Exactly solvable pieces for the spin-5/2 Heisenberg model on the face-centred cubic lattice

Spins 5/2 sit on the infinite face-centred cubic lattice. Its 3D cell has one site (A), and A(1,0,0) is A shifted by (1,0,0) cells. Each cell's six bonds are equivalent, with J = 1: A–A(1,0,0), A–A(0,1,0), A–A(0,0,1), A–A(1,−1,0), A–A(1,0,1), A–A(0,1,1).
H = Σ J Sᵢ·Sⱼ counts each bond once, with ħ = 1. Bound the ground-state energy per site, e.

Decimal bounds are rounded outwards (lower ones down, upper ones up). Gaps and percentages come from the printed numbers.

Let c be the mean of ⟨S·S⟩ over the bonds. There are 6 bonds per site, so e = 6c. An operator inequality on a small piece, averaged over its symmetry copies, constrains c in any state. Minimizing e under such constraints gives a lower bound. A piece's sites are numbered as listed, and a sum of spins shares its letter with its quantum number.

Single bonds allow −35/4 ≤ c ≤ 25/4, so e ≥ −105/2, with the optimum c = −35/4.

Stars.
(a) On the twelve-arm star {A, A(1,0,0), A(−1,0,0), A(0,1,0), A(0,−1,0), A(0,0,1), A(0,0,−1), A(1,−1,0), A(−1,1,0), A(1,0,1), A(−1,0,−1), A(0,1,1), A(0,−1,−1)}, K = S₂+…+S₁₃ and T = S₁+K give S₁·K = (1/2)T(T+1) − (1/2)K(K+1) − 35/8, with minimum −155/2 at (K, T) = (30, 55/2) (next −75 at (29, 53/2), then −145/2 at (28, 51/2)). Its twelve bonds give 12c ≥ −155/2, which the last optimum's −105 violates.
By (a), e = (1/2)(12c) ≥ −155/4, now at c = −155/24.

Simplices.
(b) On the tetrahedron {A, A(1,0,0), A(0,1,0), A(0,0,−1)}, T = S₁+S₂+S₃+S₄ gives S₁·S₂ + S₁·S₃ + S₁·S₄ + S₂·S₃ + S₂·S₄ + S₃·S₄ = (1/2)T(T+1) − 35/2, with minimum −35/2 at T = 0 (next −33/2 at 1, then −29/2 at 2). Its six bonds give 6c ≥ −35/2, which the last optimum's −155/4 violates.
By (b), e = (6c) ≥ −35/2, now at c = −35/12.

Complete multipartite pieces.
(c) On the square pyramid {A(1,0,0), A, A(1,1,1), A(0,1,0), A(1,0,1)}, K = S₂+S₃, L = S₄+S₅ and T = S₁+K+L give S₁·K + S₁·L + K·L = (1/2)T(T+1) − (1/2)L(L+1) − (1/2)K(K+1) − 35/8, with minimum −34 at (K, L, T) = (5, 5, 1/2) (next −65/2 at (5, 5, 3/2)). Its eight bonds give 8c ≥ −34, which the last optimum's −70/3 satisfies.
They gain nothing, as c = −35/12 still satisfies the one inequality kept for these pieces.

Pieces with weighted inner bonds.
(d) On the 6-site piece {A, A(1,0,0), A(0,1,0), A(0,0,−1), A(1,−1,0), A(1,0,1)}, K = S₁+S₂, L = S₃+S₄, M = S₅+S₆, N = L+M and T = K+N give 4K·N + 5S₅·S₆ + 5S₃·S₄ + 5S₁·S₂ = 2T(T+1) − 2N(N+1) + (5/2)M(M+1) + (5/2)L(L+1) + (1/2)K(K+1) − 525/4, with minimum −545/4 at (K, L, M, N, T) = (5, 3, 3, 6, 1), (5, 3, 4, 7, 2) and (5, 4, 4, 8, 3) (next −533/4 at (4, 3, 3, 6, 2)), up to swapping like groups of sites. Its eleven bonds, counted with their weights, give 47c ≥ −545/4, which the last optimum's −1645/12 violates.
By (d), e = (6/47)(47c) ≥ −1635/94, now at c = −545/188.

Trial states give upper bounds.
Put A up, reversing with each step along the second or third axis. Then 4 of 6 bonds are antiparallel, so c = −25/12 and e ≤ −25/2 = −12.5.
On each antiparallel bond, with i up and j down, now apply exp(−2iθ SˣᵢSʸⱼ), and write s = sin θ, u = cos θ. These gates commute, and a partner of spin S shortens a site's mean spin by u^(2S). Summing 2S over a site's partners gives m = 40. With g = uᵐ⁻¹, a gated bond's ⟨S·S⟩ is multiplied by gᵢgⱼ + s(gᵢ + gⱼ), and any other's by u^(2S) for each partner that its ends don't share:
  c = (25/12)u⁴⁰ − (25/6)u⁷⁸ − (25/3)su³⁹
At s = 0.03, c ≈ −2.22239 and e ≤ −13.3343.

Each row keeps the pieces above it, except in the last column. Gaps run from the exact fractions above to the −13.3343 of the gated state, relative to its magnitude.
pieces added | inequalities kept for these pieces (the strongest for each left side) | e ≥ | gap | e ≥ from these and single bonds
single bonds | 2 | −52.5000 | 294% | −52.5000
stars | 1 | −38.7500 | 191% | −38.7500
simplices | 1 | −17.5000 | 31% | −17.5000
complete multipartite pieces | 1 | −17.5000 | 31% | −25.5000
pieces with weighted inner bonds | 2 | −17.3937 | 30% | −17.3937
The last column also rests on:
  for complete multipartite pieces, e = (3/4)(8c) ≥ −51/2
Of the inequalities kept in all rows together, one isn't printed above, as no bound in the table needs it.

So −17.3937 ≤ e ≤ −13.3343.